A sum of squares for the XY model in a field on an infinite chain with second-neighbour bonds

Each site has a spin ½ with Pauli matrices X, Y, Z, and a string is a product of these. H is the sum of h over all shifts of the site numbers. Enclose the ground-state energy per site, e₀, for
  (a) h = −X₁X₂ − X₁X₃ − 2Y₁Y₂ − 2Y₁Y₃ − 2Z₁
  (b) h = −4X₁X₂ − X₁X₃ − Y₁Y₂ − Y₁Y₃ − 3Z₁

Bounds are rounded outwards (lower ones down, upper ones up). Unless stated otherwise, percentages come from the rounded numbers as printed.

(a) Giving each term its own lowest eigenvalue, e₀ ≥ −8. The aim is to write the energy as a constant plus squares A†A, whose means cannot be negative. H is unchanged by shifts. Average the ground state over them, and write ≃ between operators that then have equal means. In A†A, two strings with real coefficients leave a cross term only if they commute, and a relative factor i reverses that. Take
  A₁ = 2X₁X₂ − 2X₂X₃ + 3Z₂ + 7iY₁X₂ − 2iY₁X₃ − 4iX₂Y₃ − iY₂Z₃X₄
    A₁†A₁ = 87 − 8X₁X₃ − 28Z₁ + 8Z₁X₂X₃ + 4X₁Z₂Z₃X₄ − 16Z₃ − 42Y₁Y₂ + 24Y₂Y₃ − 6X₂Z₃X₄ − 28X₂X₃ − 56Y₁Y₃ − 8Z₂X₃X₄ ≃ 87 − 8X₁X₃ − 44Z₁ + 4X₁Z₂Z₃X₄ − 18Y₁Y₂ − 6X₁Z₂X₃ − 28X₁X₂ − 56Y₁Y₃
  A₂ = X₂ − 2X₃ − 2X₁Z₂ + 5Z₂X₃ − 6X₂Z₃ + 2Z₃X₄
    A₂² = 74 − 4X₂X₃ − 12Z₃ + 4X₂Z₃X₄ + 8X₁Z₂X₃ − 20Z₂ − 20X₁X₃ − 8X₁Z₂Z₃X₄ − 60Y₂Y₃ − 24X₂X₄ ≃ 74 − 4X₁X₂ − 32Z₁ + 12X₁Z₂X₃ − 44X₁X₃ − 8X₁Z₂Z₃X₄ − 60Y₁Y₂
Let W = 2A₁†A₁ + A₂², and compare it with the energy term by term:
operator | coefficient in W | in 60h
X₁X₂ | 2·(−28) − 4 = −60 | −60
X₁X₃ | 2·(−8) − 44 = −60 | −60
Y₁Y₂ | 2·(−18) − 60 = −96 | −120
Y₁Y₃ | 2·(−56) = −112 | −120
Z₁ | 2·(−44) − 32 = −120 | −120
X₁Z₂Z₃X₄ | 2·4 − 8 = 0 | 0
X₁Z₂X₃ | 2·(−6) + 12 = 0 | 0
1 | 2·87 + 74 = 248 | 0
So 60h ≃ W − 248 − 24Y₁Y₂ − 8Y₁Y₃. As ⟨W⟩ ≥ 0 and no string's mean exceeds 1 in size, e₀ ≥ (−248 − 24 − 8)/60 = −14/3 ≥ −4.6667.

For an upper bound, take the state (unnormalized, with Z = 1 on ↑), repeated every two sites:
  5|↑↑⟩ − 4i|↑↓⟩ − 4i|↓↑⟩ − 3|↓↓⟩ on sites 2 and 3, with ⟨X₂⟩ = ⟨X₃⟩ = 0, ⟨Y₂⟩ = ⟨Y₃⟩ = −32/33, ⟨Z₂⟩ = ⟨Z₃⟩ = 8/33, ⟨X₂X₃⟩ = 1/33, ⟨Y₂Y₃⟩ = 31/33
A term's mean is the product of its parts' means in the blocks. The terms of h and of its shift by 1 give e₀ ≤ [−2·(−32/33)·(−32/33) − 2·(−32/33)·(−32/33) − 2·(8/33) − 1/33 − 2·(31/33) − 2·(−32/33)·(−32/33) − 2·(8/33)]/2 = −1031/242 ≤ −4.2603.

Hence −4.6667 ≤ e₀ ≤ −4.2603, a gap of 9.5% of the trial energy's depth below the spectrum's mean (at 0). A ring of 12 sites gives −4.329 (uncertified). Of the unrounded lower bound's slack in that ring, in shares rounded to add up, the squares in turn hold 50%, 37%, and the leftover terms 13%.

(b) Term by term, e₀ ≥ −10. Average as before. Take
  A₁ = 2Z₂ − 2Z₄ + 6iY₂X₃ − 7iY₂X₄ + 2iY₁X₂Z₃ + 3iX₁Z₂Y₃
    A₁†A₁ = 106 − 8Z₂Z₄ + 24X₂X₃ − 28X₂X₄ − 8Y₁Y₂Z₃ − 28Y₂Y₄ − 84X₃X₄ − 24Y₁Z₂Y₃ − 36X₁X₂Z₃ ≃ 106 − 8Z₁Z₃ − 60X₁X₂ − 28X₁X₃ − 8Y₁Y₂Z₃ − 28Y₁Y₃ − 24Y₁Z₂Y₃ − 36X₁X₂Z₃
  A₂ = 8 − 6X₁X₂ − X₁X₃ − Y₁Y₂ − Y₁Y₃ − 2Z₁ − 2Z₂ − Z₃ + iX₁Z₂Y₃
    A₂†A₂ = 113 − 96X₁X₂ − 16X₁X₃ − 16Y₁Y₂ − 16Y₁Y₃ − 32Z₁ − 32Z₂ − 16Z₃ + 12X₂X₃ − 6Z₁Z₂ + 12X₁X₂Z₃ − 10Y₂Y₃ + 2Z₁Z₃ + 2X₁Z₂X₃ + 6Z₂Z₃ + 2Y₁Y₂Z₃ + 8Y₁Z₂Y₃ ≃ 113 − 84X₁X₂ − 16X₁X₃ − 26Y₁Y₂ − 16Y₁Y₃ − 80Z₁ + 12X₁X₂Z₃ + 2Z₁Z₃ + 2X₁Z₂X₃ + 2Y₁Y₂Z₃ + 8Y₁Z₂Y₃
Let W = A₁†A₁ + 3A₂†A₂:
operator | in W | in 80h
X₁X₂ | −60 + 3·(−84) = −312 | −320
X₁X₃ | −28 + 3·(−16) = −76 | −80
Y₁Y₂ | 3·(−26) = −78 | −80
Y₁Y₃ | −28 + 3·(−16) = −76 | −80
Z₁ | 3·(−80) = −240 | −240
Z₁Z₃ | −8 + 3·2 = −2 | 0
Y₁Y₂Z₃ | −8 + 3·2 = −2 | 0
Y₁Z₂Y₃ | −24 + 3·8 = 0 | 0
X₁X₂Z₃ | −36 + 3·12 = 0 | 0
X₁Z₂X₃ | 3·2 = 6 | 0
1 | 106 + 3·113 = 445 | 0
So 80h ≃ W − 445 − 8X₁X₂ − 4X₁X₃ − 2Y₁Y₂ − 4Y₁Y₃ + 2Z₁Z₃ + 2Y₁Y₂Z₃ − 6X₁Z₂X₃. Thus e₀ ≥ (−445 − 8 − 4 − 2 − 4 − 2 − 2 − 6)/80 = −5.9125.

For an upper bound, take the state, repeated every two sites:
  4|↑↑⟩ + 3|↑↓⟩ + 3|↓↑⟩ + 2|↓↓⟩ on sites 2 and 3, with ⟨X₂⟩ = ⟨X₃⟩ = 18/19, ⟨Y₂⟩ = ⟨Y₃⟩ = 0, ⟨Z₂⟩ = ⟨Z₃⟩ = 6/19, ⟨X₂X₃⟩ = 17/19, ⟨Y₂Y₃⟩ = 1/19
The terms of h and of its shift by 1 give e₀ ≤ [−4·(18/19)·(18/19) − (18/19)·(18/19) − 3·(6/19) − 4·(17/19) − (18/19)·(18/19) − 1/19 − 3·(6/19)]/2 = −3939/722 ≤ −5.4556.

Hence −5.9125 ≤ e₀ ≤ −5.4556, a gap of 8.4% of the trial energy's depth below the spectrum's mean (at 0). A ring of 12 sites gives −5.501. The squares hold 39%, 15%, and the leftover terms 46%.